Beyond T2 with three-electron density matrices: silyldiazene (H₃SiNNH) with its H1–N1–N2–Si dihedral at 90°, (6e, 6o)

The model geometry is Cs, with these bond lengths in Å: N1–N2 1.24; Si–N2 1.81; N1–H1 1.04; Si–H2, Si–H4 1.49; Si–H3 1.49. Angles: N1–N2–Si 117°, H3–Si–N2 114°, H2–Si–N2 106°, H1–N1–N2 108°. Dihedrals: H2–Si–N2–N1 −122°, N1–N2–Si–H3 0°, H1–N1–N2–Si 180°. From there the two halves turn rigidly about N1–N2, until the dihedral H1–N1–N2–Si is 90°. H is the Coulomb Hamiltonian of 6 electrons in the 6 natural orbitals of a singlet CASSCF/cc-pVDZ solution, with 13 inner orbitals kept full. This finite model is defined by its integrals in double precision, and its lower bounds say nothing about the continuum.

Orbitals (main atomic weights):
1: σ(Si–H2); H2 1s 46%, Si 3p 25%
2: σ(N1–N2); N1 2p 39%, N2 2p 38%
3: π(N1–N2); N2 2p 46%, N1 2p 43%
4: π*(N1–N2); N1 2p 54%, N2 2p 41%
5: σ*(N1–N2); N2 2p 33%, N1 2p 32%, N1 2s 14%
6: σ*(Si–H2); H2 1s 39%, Si 3p 27%

The determinant Φ with occupations |222000⟩ lies at −400.0267 hartree. E is H's lowest singlet eigenvalue, in millihartree (mEh) from there, and −E will be called the correlation energy. How much of the gap that the two-electron conditions leave do the four three-electron conditions close, and which of them matter?

Energy bounds are rounded outwards (lower ones down, upper ones up). The gaps and percentages that follow come from the printed numbers, and are rounded up where marked ≤.

⟨H⟩ is linear in the one- and two-electron density matrices (the moments), so its minimum under conditions that every state obeys is a lower bound, here certified in interval arithmetic. The minimizing moments are called the optimum. With annihilators a, occupations n = a†a and their total N, ⟨B†B⟩ ≥ 0 for any linear combination B of monomials aa (D), a†a† (Q) or a†a (G). For aaa (T1) or a†aa (T2), the three-electron terms cancel in ⟨B†B + BB†⟩ ≥ 0. The moments are spin-invariant, and obey the sum rules ⟨X(N − 6)⟩ = ⟨XS_z⟩ = 0 for X = 1 or a†a.

Full CI (175 singlet functions) gives a state Ψ with the leading weights |222000⟩ 0.935, |220200⟩ 0.039, |211110⟩ 0.0090, |022002⟩ 0.0055, |202020⟩ 0.0030, |112002⟩ 0.0022. Ψ proves E ≤ −92.6167 and is numerically exact, so a lower bound's gap to that is its own slack. With two-electron moments alone:
conditions | E ≥ | gap | gap over −E | seconds
DQG | −95.21 | 2.5933 | 2.8% | 0.1
DQG+T1 | −93.483 | 0.8663 | 0.94% | 0.3
DQG+T1+T2 | −92.6579 | 0.0412 | 0.044% | 1.5

T1 and T2 each ask only that a sum of two squares be positive. With three-electron moments as further unknowns, each square can be held positive alone: ⟨B†B⟩ ≥ 0 for B of type aaa (D3) and a†a†a† (Q3), which add up to T1, and a†aa (E3) and a†a†a (F3), which add up to T2. The sum rules, now also with X = a†a†aa, tie the 20 electron triples to the 15 pairs. The unknowns grow from 372 to 3,067, and the new conditions are matrices of these sizes.
operators | size
D3, Q3, spin 1/2 | 70
D3, Q3, spin 3/2 | 20
E3, F3, spin 1/2 | 216
E3, F3, spin 3/2 | 90

Each line below adds some of them to DQG+T1+T2. An eigenvalue is the least value of a condition's mean square over B with coefficients of norm 1, and the last column has those below −10⁻⁵ of the conditions left out, at the optimum found. That optimum is uncertified. Its three-electron moments do not enter ⟨H⟩ and need not be unique, so one violated inequality can sometimes be mended at no cost, even where the whole condition cannot.
added | E ≥ | gap over −E | share of the DQG+T1+T2 gap closed | seconds | eigenvalues
D3 and Q3 | −92.6579 | 0.044% | 0% | 23 | E3 −0.0013, F3 −0.0014
E3 | −92.6174 | 0.00076% | 98% | 25 | Q3 −0.00004, F3 −0.00007
F3 | −92.6176 | 0.00097% | 98% | 25 | D3 −0.00005, E3 −0.00006
E3 and F3 | −92.6169 | ≤ 0.00022% | 99.5% | 31 | –
all four | −92.6169 | ≤ 0.00022% | 99.5% | 32 | –

With D3 and Q3, the optimum violates F3, for example on orbitals 3 [π(N1–N2)], 4 [π*(N1–N2)] and 5 [σ*(N1–N2)]. Take B₁ = a†₄↑a†₅↑a₃↓, B₂ = a†₃↑a†₅↑a₄↓ and B₃ = a†₃↑a†₄↑a₅↓.
rounded mean of | Ψ | optimum
B₁†B₁ = n₃↓(1−n₄↑)(1−n₅↑) = n₃↓ − n₃↓n₄↑ − n₃↓n₅↑ + n₃↓n₄↑n₅↑ | 0.944034 | 0.944021
B₂†B₂ = (1−n₃↑)n₄↓(1−n₅↑) | 0.039411 | 0.039654
B₃†B₃ = (1−n₃↑)(1−n₄↑)n₅↓ | 0.000211 | 0.000186
B₁†B₂ = −(1−n₅↑)a†₃↑a†₃↓a₄↓a₄↑ | 0.192751 | 0.193133
B₁†B₃ = (1−n₄↑)a†₃↑a†₃↓a₅↓a₅↑ | −0.013482 | −0.013147
B₂†B₃ = −(1−n₃↑)a†₄↑a†₄↓a₅↓a₅↑ | −0.002753 | −0.002648
For B = B₁ − 4B₂ + 13B₃, the last column gives ⟨B†B⟩ = 0.944021 + 16×0.039654 + 169×0.000186 − 8×0.193133 − 26×0.013147 + 104×0.002648 = −0.001575, against 0.004041 in Ψ. T2 lets this pass, because the optimum's ⟨BB†⟩ is about 0.18, which makes up for it. Imposing this 3×3 block alone gains next to nothing.

The optima can be compared with Ψ. In this selection, n with no arrow counts both spins, and S is an orbital's spin.
rounded mean of | Ψ | all four | DQG+T1+T2 | DQG
n₁ | 1.982 | 1.982 | 1.982 | 1.981
n₂ | 1.978 | 1.978 | 1.978 | 1.976
n₃ | 1.909 | 1.909 | 1.909 | 1.903
n₄ | 0.091 | 0.091 | 0.091 | 0.098
n₅ | 0.021 | 0.021 | 0.022 | 0.023
n₆ | 0.019 | 0.019 | 0.019 | 0.019
a†₄↑a†₄↓a₃↓a₃↑ | −0.194 | −0.194 | −0.194 | −0.202
a†₆↑a†₆↓a₁↓a₁↑ | −0.076 | −0.076 | −0.076 | −0.077
a†₅↑a†₅↓a₂↓a₂↑ | −0.057 | −0.057 | −0.058 | −0.062
S₃·S₄ | −0.007 | −0.007 | −0.007 | −0.006
S₂·S₅ | −0.006 | −0.006 | −0.006 | −0.006

So −92.6169 ≤ E ≤ −92.6167. The three-electron conditions close the gap to 0.0002 mEh, for 21 times the run time.